Exactly solvable pieces for the SU(3) Heisenberg model on a 1/3-depleted body-centred cubic lattice, J = (1, 1/4, 1/4)

SU(3) spins, each with three colours, sit on an infinite body-centred cubic lattice with 1/3 of its sites removed. Its 3D cell has four sites (A1, A2, B1, B2), and A2(−1,0,0) is A2 shifted by (−1,0,0) cells. Each cell's ten bonds form three symmetry classes:
class 1, J₁ = 1: A1–A2, A1–A2(−1,0,0), A1–A2(0,1,0), A1–A2(−1,1,0) (making sheets)
class 2, J₂ = 1/4: A1–B1, A1–B1(−1,0,0), A2–B2(0,0,1), A2–B2(1,0,1) (making chains)
class 3, J₃ = 1/4: B1–B2, B1–B2(1,0,0) (making chains)
H = Σ J Pᵢⱼ counts each bond once, and Pᵢⱼ swaps two sites' colours. Bound the ground-state energy per site, e.

Decimal bounds are rounded outwards (lower ones down, upper ones up). Gaps and percentages come from the printed numbers.

Let pₖ be the mean of ⟨P⟩ over class k. The classes have 1, 1 and 1/2 bonds per site, so e = p₁ + (1/4)p₂ + (1/8)p₃. An operator inequality on a small piece, averaged over its symmetry copies, constrains p₁, p₂ and p₃ in any state. Minimizing e under such constraints gives a lower bound. A piece's sites are numbered as listed. The sum C of all swaps within a set equals Σ (column − row) over the boxes of its Young diagram, which has at most three rows, and subsets' diagrams combine by the Littlewood–Richardson rule. Diagrams are given by row lengths, in the order of the C terms.

Single bonds allow −1 ≤ p₁, p₂, p₃ ≤ 1, so e ≥ −11/8, with the optimum p = (−1, −1, −1).

Stars.
(a) On the four-arm star {A1, A2, A2(−1,0,0), A2(0,1,0), A2(−1,1,0)}, P₁₂+P₁₃+P₁₄+P₁₅ = C(1…5) − C(2…5) has minimum −2, at [2,2,1] [2,2] (C = −2, 0) and [3,1,1] [3,1] (C = 0, 2), and next −1, at [4,1] [4] (C = 5, 6). Its four bonds of class 1 give 4p₁ ≥ −2, which the last optimum's −4 violates.
(b) The four-arm star {B1, A1, B2, A1(1,0,0), B2(1,0,0)} has the levels of (a). Its bonds 1–2, 1–4 (class 2) and 1–3, 1–5 (class 3) give 2p₂ + 2p₃ ≥ −2, which the last optimum's −4 violates.
(c) On the six-arm star {A1, A2, B1, A2(−1,0,0), A2(0,1,0), B1(−1,0,0), A2(−1,1,0)}, P₁₂+P₁₃+P₁₄+P₁₅+P₁₆+P₁₇ = C(1…7) − C(2…7) has minimum −2, at [3,3,1] [3,3] (C = 1, 3), [4,2,1] [4,2] (C = 3, 5) and [5,1,1] [5,1] (C = 7, 9), and next −1. Its bonds 1–2, 1–4, 1–5, 1–7 (class 1) and 1–3, 1–6 (class 2) give 4p₁ + 2p₂ ≥ −2, which the last optimum's −6 violates.
By (a), (b) and (c), e = (3/16)(4p₁) + (1/16)(2p₂ + 2p₃) + (1/16)(4p₁ + 2p₂) ≥ −3/8 − 1/8 − 1/8 = −5/8, now at p = (−1/2, 0, −1).

Complete multipartite pieces.
(d) On the square {A1, B2, B1, B1(−1,0,0)} (opposite corners first), P₁₃+P₁₄+P₂₃+P₂₄ = C(1…4) − C(3,4) − C(1,2) has minimum −2, at [2,1,1] [2] [1,1] (C = −2, 1, −1) and [2,2] [2] [2] (C = 0, 1, 1), up to swapping like groups of sites, and next 0, for example at [2,1,1] [1,1] [1,1] (C = −2, −1, −1). Its bonds 1–3, 1–4 (class 2) and 2–3, 2–4 (class 3) give 2p₂ + 2p₃ ≥ −2, which the last optimum's −2 just meets.
They gain nothing, as p = (−1/2, 0, −1) still satisfies all 4 inequalities kept for these pieces. The others aren't listed here.

Trial states give upper bounds.
A group of n sites, antisymmetrized in n colours, has P = −1 inside. Between groups of n and m sites with s colours in common, ⟨P⟩ = s/(nm).
Colour {A1, A2} with 1,2, {B1, B2} with 2,3, {A1(0,0,1), A2(0,0,1)} with 2,3, {B1(0,0,1), B2(0,0,1)} with 1,3, {A1(0,0,2), A2(0,0,2)} with 1,3 and {B1(0,0,2), B2(0,0,2)} with 1,2, and repeat by (1,1,0), (1,0,1) and (1,−1,−1). Then p₁ = (3 × (−1) + 9 × 1/4)/12 = −1/16, p₂ = 1/4 and p₃ = (3 × (−1) + 3 × 1/4)/6 = −3/8, so e ≤ −3/64 < −0.0468.
Colour {A1, A1(0,−1,0), A2(−1,0,0)} with 1,2,3, {A2, A2(0,−1,0), A1(1,−1,0)} with 1,2,3, {B1, B1(1,0,0), B2(1,0,0)} with 1,2,3 and {B2, B1(−1,0,0), B2(−1,0,0)} with 1,2,3, and repeat by (1,1,0), (1,0,1) and (1,−1,−1). Then p₁ = (4 × (−1) + 8 × 1/3)/12 = −1/9, p₂ = 1/3 and p₃ = (4 × (−1) + 2 × 1/3)/6 = −5/9, so e ≤ −7/72 < −0.0972.
Random colours have e = 11/24, and the second state gains 5/9 on that.

Each row keeps the pieces above it, except in the last column. Gaps run from the exact fractions above to the −7/72 of the second state, relative to that gain.
pieces added | inequalities kept for these pieces (the strongest for each left side) | e ≥ | gap | e ≥ from these and single bonds
single bonds | 6 | −1.3750 | 230% | −1.3750
stars | 10 | −0.6250 | 95% | −0.6250
complete multipartite pieces | 4 | −0.6250 | 95% | −0.6875
The last column also rests on:
  4p₁ ≥ −2, from equal weights on the square {A1, A1(1,0,0), A2, A2(0,1,0)} (opposite corners first)
  2p₁ + 2p₂ ≥ −2, from equal weights on the square {A1, A1(1,0,0), A2, B1} (opposite corners first)
  for complete multipartite pieces, e = (1/16)(2p₂ + 2p₃) + (7/32)(4p₁) + (1/16)(2p₁ + 2p₂) ≥ −1/8 − 7/16 − 1/8 = −11/16
Of the inequalities kept in all rows together, eight aren't printed above, as no bound in the table needs them.

So −0.6250 ≤ e ≤ −0.0972. The second state leaves slack 14/9 in (a), 14/9 in (b) and 20/9 in (c). Multiplied by 3/16, 1/16 and 1/16, that is 55.3%, 18.4% and 26.3% of the gap of 19/36. With e ≤ −7/72, single bonds and the lettered inequalities force −0.500 ≤ p₁ ≤ 0.153.

With unweighted pieces alone, the bound depends on the number of colours as follows:
colours | inequalities that decide | e ≥
2 | 4p₁ ≥ −1 (four-arm star); 2p₂ + 2p₃ ≥ −1 (four-arm star); 4p₁ + 2p₂ ≥ −1 (six-arm star) | −5/16
3 | 4p₁ ≥ −2 (four-arm star); 2p₂ + 2p₃ ≥ −2 (four-arm star); 4p₁ + 2p₂ ≥ −2 (six-arm star) | −5/8
4 | p₃ ≥ −1 (bond); 4p₁ ≥ −3 (four-arm star); 4p₁ + 2p₂ ≥ −3 (six-arm star) | −7/8
5 | p₁ ≥ −1 (bond); p₃ ≥ −1 (bond); 4p₁ + 2p₂ ≥ −4 (six-arm star) | −9/8
6 | p₁ ≥ −1 (bond); p₃ ≥ −1 (bond); 4p₁ + 2p₂ ≥ −5 (six-arm star) | −5/4
8 | p₁ ≥ −1 (bond); p₂ ≥ −1 (bond); p₃ ≥ −1 (bond) | −11/8